Moment hierarchy for the spin-1/2 Heisenberg model on a bond-depleted simple cubic lattice, J = (1, 1, 1, 1)

Spins 1/2 sit on an infinite simple cubic lattice with 1/12 of its bonds removed. Its 3D cell has four sites (A1, A2, B, C), and A1(1,0,0) is A1 shifted by (1,0,0) cells. Each cell's eleven bonds form four symmetry classes:
class 1, J₁ = 1: A1–A1(1,0,0), A2–A2(1,0,0) (making chains)
class 2, J₂ = 1: B–B(1,0,0) (making chains)
class 3, J₃ = 1: A1–B, A1–B(0,1,0), A2–B, A2–B(0,−1,0) (making one-dimensional strands)
class 4, J₄ = 1: A1–C, A1–C(0,1,0), A2–C(0,0,−1), A2–C(0,−1,−1) (making one-dimensional strands)
H = Σ J Sᵢ·Sⱼ counts each bond once, with ħ = 1. Bound the ground-state energy per site, e.

Bounds and proved ranges are rounded outwards (lower ends down, upper ends up), and a tiny safety margin can shift even round values. Gaps and percentages come from the printed numbers.

Let c₁, c₂, c₃, c₄ be the means of ⟨S·S⟩ over each class. Then e = 0.5 c₁ + 0.25 c₂ + c₃ + c₄. Squares give a first bound. Their four-spin terms cancel by S×S = iS, and an unbonded pair is given its extreme S·S.
Let S be A1's spin, and L₁ the sum over A1(1,0,0), A1(−1,0,0), L₃ the sum over B, B(0,1,0) and L₄ the sum over C, C(0,1,0). For U = −3.3 S − 0.3 L₁ − 0.4 L₃ − 0.5 L₄ + iS×(0.7 L₁ + 0.8 L₃ + L₄) and V = 1.7 + S·(0.7 L₁ + 0.8 L₃ + L₄),
  0 ≤ U†·U + V² = 11.0575 + 8.07 S·L₁ + 9.36 S·L₃ + 11.3 S·L₄ + 0.4575 L₁² + 1.08 L₁·L₃ + 1.35 L₁·L₄ + 0.64 L₃² + 1.6 L₃·L₄ + L₄².
On average S·L₁ = 2c₁, S·L₃ = 2c₃, S·L₄ = 2c₄, L₁² ≤ 2, L₁·L₃ ≤ 1, L₁·L₄ ≤ 1, L₃² ≤ 2, L₃·L₄ ≤ 1 and L₄² ≤ 2, so 16.14 c₁ + 18.72 c₃ + 22.6 c₄ ≥ −19.2825.
Let S be B's spin, and L₂ the sum over B(1,0,0), B(−1,0,0) and L₃ the sum over A1, A1(0,−1,0), A2, A2(0,1,0). For U = −3.6 S − 0.5 L₂ − 0.4 L₃ + iS×(L₂ + 0.8 L₃) and V = 1.8 + S·(L₂ + 0.8 L₃),
  0 ≤ U†·U + V² = 12.96 + 12.4 S·L₂ + 10.24 S·L₃ + L₂² + 1.6 L₂·L₃ + 0.64 L₃².
On average S·L₂ = 2c₂, S·L₃ = 4c₃, L₂² ≤ 2, L₂·L₃ ≤ 2 and L₃² ≤ 6, so 24.8 c₂ + 40.96 c₃ ≥ −22.
Let S be C's spin, and L₄ the sum over A1, A1(0,−1,0), A2(0,0,1), A2(0,1,1). For U = −3S − 0.5 L₄ + iS×L₄ and V = 1.5 + S·L₄,
  0 ≤ U†·U + V² = 9 + 10S·L₄ + L₄².
On average S·L₄ = 4c₄ and L₄² ≤ 6, so 40c₄ ≥ −15.
Multiplying by 0.03098, 0.01026 and 0.007497 and adding gives e ≥ −0.93555 + R, with the remainder R = −0.00002 c₁ − 0.00445 c₂ − 0.0002 c₃ − 0.00003 c₄ (rounded away from zero). Since c₁ ≤ 1/4, c₂ ≤ 1/4, c₃ ≤ 1/4 and c₄ ≤ 1/4, R ≥ −0.00118. So e ≥ −0.9368.

Any state bounds e from above. These repeat a unit along the given cell vectors, perhaps with commuting or disjoint gates on top, so that interval arithmetic can evaluate them on the infinite lattice.
optimized unit | repeated by | e ≤
eight unentangled spins | (2,0,0) (0,1,0) (0,0,1) | −0.6875 + 10⁻⁶
eight spins with 22 commuting gates exp(−iθSᶻSᶻ), one a bond, in local axes | (2,0,0) (0,1,0) (0,0,1) | −0.8210
one 16-site cluster | (2,0,0) (0,2,0) (0,0,1) | −0.7760
one 16-site cluster joined by four 4-site gates | (2,0,0) (0,2,0) (0,0,1) | −0.8213

The matrix ⟨P†Q⟩ over any list of operators is positive semidefinite in every state. A ground state averaged over symmetries keeps its energy, so entries can be equated under translations and 8 point operations, and many vanish or coincide by spin symmetries and time reversal. Optimizing over the remaining entries, or moments, is a semidefinite program, whose dual certificate is verified in interval arithmetic. Lists are centred on A1, B and C, with 1 included, and reach is the sum of an operator's sites' distances from the centre, in bonds. For example, with A1, A1(1,0,0), B as sites 0 to 2, the matrix's real part, summed over components, includes
P \ Q | S₀ | S₁ | S₂ | iS₀×S₁ | iS₀×S₂
S₀ | 3/4 | c₁ | c₃ | −c₁ | −c₃
S₁ | c₁ | 3/4 | ⟨S₁·S₂⟩ | c₁ | 0
S₂ | c₃ | ⟨S₁·S₂⟩ | 3/4 | 0 | c₃
iS₀×S₁ | −c₁ | c₁ | 0 | 3/8 − (1/2)c₁ | (1/2)⟨S₁·S₂⟩
iS₀×S₂ | −c₃ | 0 | c₃ | (1/2)⟨S₁·S₂⟩ | 3/8 − (1/2)c₃

rung | operators added (how many at each centre) | moments | e ≥ | relative gap to −0.8213 | uncertified c₁, c₂, c₃, c₄ | seconds
1 | Sᵢ to reach 1 (7+7+5) | 17 | −2.0626 | 151% | −0.75, −0.75, −0.75, −0.75 | <0.1
2 | Sᵢ to reach 2 (25+25+21) | 72 | −2.0626 | 151% | −0.75, −0.75, −0.75, −0.75 | <0.1
3 | Sᵢ·Sⱼ on bonds to reach 1 (6+6+4) | 72 | −1.3195 | 61% | −0.45, −0.49, −0.47, −0.50 | <0.1
4 | Sᵢ×Sⱼ on bonds to reach 3 (32+36+24) | 361 | −0.9148 | 11% | −0.31, −0.33, −0.32, −0.35 | 0.2
5 | rank-2 SᵢSⱼ on bonds to reach 1 (6+6+4) | 361 | −0.9148 | 11% | −0.31, −0.33, −0.32, −0.35 | 0.2
6 | products of spins two steps apart to reach 2 (99+99+66) | 1230 | −0.8755 | 6.6% | −0.29, −0.32, −0.31, −0.34 | 2
7 | three-spin products to reach 2 (60+60+24) | 1230 | −0.8746 | 6.5% | −0.29, −0.32, −0.31, −0.34 | 2
8 | Sᵢ to reach 3 (63+63+59); Sᵢ·Sⱼ on bonds to reach 5 (106+102+96); rank-2 SᵢSⱼ on bonds to reach 3 (32+36+24); three-spin products to reach 3 (164+180+104) | 3990 | −0.8665 | 5.5% | −0.29, −0.31, −0.31, −0.34 | 32
Rank 2 is the symmetric traceless part of the tensor product, and pairs two steps apart get all three products. Three-spin products live on connected triples, as Sᵢ(Sⱼ·Sₖ) and Sᵢ·(Sⱼ×Sₖ). The levels of a three-arm star require 2c₃ + c₄ ≥ −1.25, but rungs 1, 2 and 3 have −2.25, −2.25 and −1.44. Rung 4 has −0.99.

Starting from rung 7's −0.8746, each group of operators is either dropped or extended by one shell, and the extensions' gains were used to choose rung 8:
operators | e ≥ if dropped | next reach (how many) | moments | e ≥ if extended
Sᵢ | −0.8909 | 3 (63+63+59) | 1826 | −0.8681
Sᵢ·Sⱼ on bonds | −0.8746 | 3 (32+36+24) | 1578 | −0.8740
Sᵢ×Sⱼ on bonds | −0.8909 | not run | – | –
rank-2 SᵢSⱼ on bonds | −0.8746 | 3 (32+36+24) | 1578 | −0.8746
products of spins two steps apart | −0.8975 | not run | – | –
three-spin products | −0.8755 | 3 (164+180+104) | 1578 | −0.8697
Dropping products of spins two steps apart costs most, 0.0229 or 43% of that rung's gap. Of the extensions that were run, that of Sᵢ gains most, 0.0065 or 12% of that rung's gap. Adding Sᵢ·Sⱼ on bonds gained 0.7431 at first, but none of that is lost by dropping them now.

Rung 8 raises the −0.9368 worked out above to −0.8665, with a separate certificate that isn't printed. So −0.8665 ≤ e ≤ −0.8213, which is 0.1338 to 0.1790 below the unentangled state's −0.6875. Quantum Monte Carlo on 1280 sites at temperature 1/40 gives an uncertified −0.8377 ± 0.0002, 64% of the way from the lower bound to the upper. Minimizing and maximizing a mean under rung 7 and e ≤ −0.8213 bounds it too.
symmetry-averaged mean | rung 8, uncertified | best trial state | proved range
c₁ | −0.291 | −0.268 | −0.395 to −0.136
c₂ | −0.314 | −0.303 | −0.438 to −0.096
c₃ | −0.306 | −0.288 | not run
c₄ | −0.337 | −0.324 | −0.370 to −0.247
S·S on A1–A1(0,1,0) (2 steps) | 0.217 | not run | ≥ 0.055
S·S on A1–A2(0,1,0) (2 steps) | 0.211 | not run | ≥ −0.037
S·S on A1–A1(1,1,0) (3 steps) | −0.207 | not run | −0.357 to 0.024
S·S on A1–A2(1,1,0) (3 steps) | −0.206 | not run | not run
S·S on A1–B(1,−1,0) (4 steps) | 0.216 | not run | not run

At other values of J₄, rung 7 and a state with commuting gates, its repeating unit and angles chosen afresh for each row, give these bounds, beside the rung's uncertified means:
J₄ | e ≥ | e ≤ | relative gap | c₁ | c₂ | c₃ | c₄ | S·S on A1–A1(0,1,0)
0.25 | −0.6359 | −0.6000 | 6.0% | −0.35 | −0.30 | −0.32 | −0.27 | 0.21
0.5 | −0.7090 | −0.6695 | 5.9% | −0.32 | −0.31 | −0.31 | −0.31 | 0.21
0.75 | −0.7899 | −0.7438 | 6.2% | −0.30 | −0.31 | −0.31 | −0.33 | 0.22
1.25 | −0.9610 | −0.9002 | 6.8% | −0.28 | −0.32 | −0.30 | −0.35 | 0.22
1.5 | −1.0487 | −0.9807 | 6.9% | −0.27 | −0.33 | −0.30 | −0.35 | 0.22
2 | −1.2263 | −1.1444 | 7.2% | −0.26 | −0.33 | −0.30 | −0.36 | 0.22